Ground state of 5 logarithmic charges on the half-line x > −4 beside 2 fixed charges

5 classical unit charges move on the half-line x > −4, with the pair energy −ln|x − x′|. Each also has the energy U(x) = (1/2)x − 3 ln|x + 4| − 2 ln|x|, from a uniform field, a charge 3 fixed at −4 and a charge 2 fixed at 0. Find the lowest energy E₀, and how many charges lie on each side of 0.

Bounds, including the cost of any other n, are rounded outwards (lower ones down, upper ones up). Gaps come from the printed bounds.

With the order fixed, and the number n of charges left of 0, every term is convex, so the energy lies above its tangent plane and a stationary point is that sector's minimum. Following Stieltjes, let y = Π(x − x_i). The force on x_i from the other mobile charges is y″/(2y′), and must equal U′ = 1/2 − 3/(x + 4) − 2/x. So (x² + 4x)y″ + (−x² + 6x + 16)y′ vanishes at all 5 zeros of y, and is a multiple of y. The leading power fixes the factor as −5x + λ, with λ still free.

Moving −5xy to the left leaves a tridiagonal eigenvalue problem for λ:
1 ↦ 5x
x ↦ 4x² + 6x + 16
x² ↦ 3x³ + 14x² + 40x
x³ ↦ 2x⁴ + 24x³ + 72x²
x⁴ ↦ x⁵ + 36x⁴ + 112x³
x⁵ ↦ 50x⁵ + 160x⁴
The leading minors of λ minus this matrix, by the three-term recursion, are
λ
λ² − 6λ − 80
λ³ − 20λ² − 156λ + 1120
λ⁴ − 44λ³ + 108λ² + 6160λ − 9600
λ⁵ − 80λ⁴ + 1468λ³ + 6752λ² − 196416λ + 94720
λ⁶ − 130λ⁵ + 5308λ⁴ − 59608λ³ − 551296λ² + 8929920λ − 3200000

The last has 6 real roots. Each gives a y with a different n, as isolating its zeros in interval arithmetic shows, so every sector is covered. Σx and E use the unrounded zeros.
λ | Σx | zeros | n | E, at least
−10.687 | 60.687 | 3.148, 6.487, 10.747, 16.287, 24.018 | 0 | −54.2158
0.367 | 49.633 | −2.249, 4.916, 9.324, 14.934, 22.709 | 1 | −54.312839
12.424 | 37.576 | −2.691, −1.509, 7.407, 13.243, 21.126 | 2 | −51.2147
26.204 | 23.796 | −2.964, −2.04, −1.047, 10.82, 19.027 | 3 | −44.7776
41.955 | 8.045 | −3.157, −2.401, −1.57, −0.761, 15.933 | 4 | −34.6730
59.736 | −9.736 | −3.3, −2.668, −1.958, −1.233, −0.577 | 5 | −20.4572
Each sector attains its E, so −54.312839 ≤ E₀ ≤ −54.312838, with n = 1. Any other n costs at least 0.097 more. For n = 1, y ≈ x⁵ − 49.63x⁴ + 804.3x³ − 4483x² + 801.9x + 34960.

Cluster bounds, for comparison. Averaging over all subsets of m charges, E is 20/(m(m − 1)) times the mean energy of a subset in the weaker field tU, with t = (m − 1)/4. The same equation gives a subset's minimum. The last column is the gap per pair, relative to the unit coupling.
m | t | best positions | minimum | factor | lower bound | gap
2 | 1/4 | 4.703, 19.519 | −5.91886 | 10 | −59.189 | 49%
3 | 1/2 | 3.848, 10.731, 21.804 | −16.92964 | 10/3 | −56.433 | 21%
4 | 3/4 | 3.416, 7.899, 14.096, 23.124 | −33.04081 | 5/3 | −55.069 | 7.6%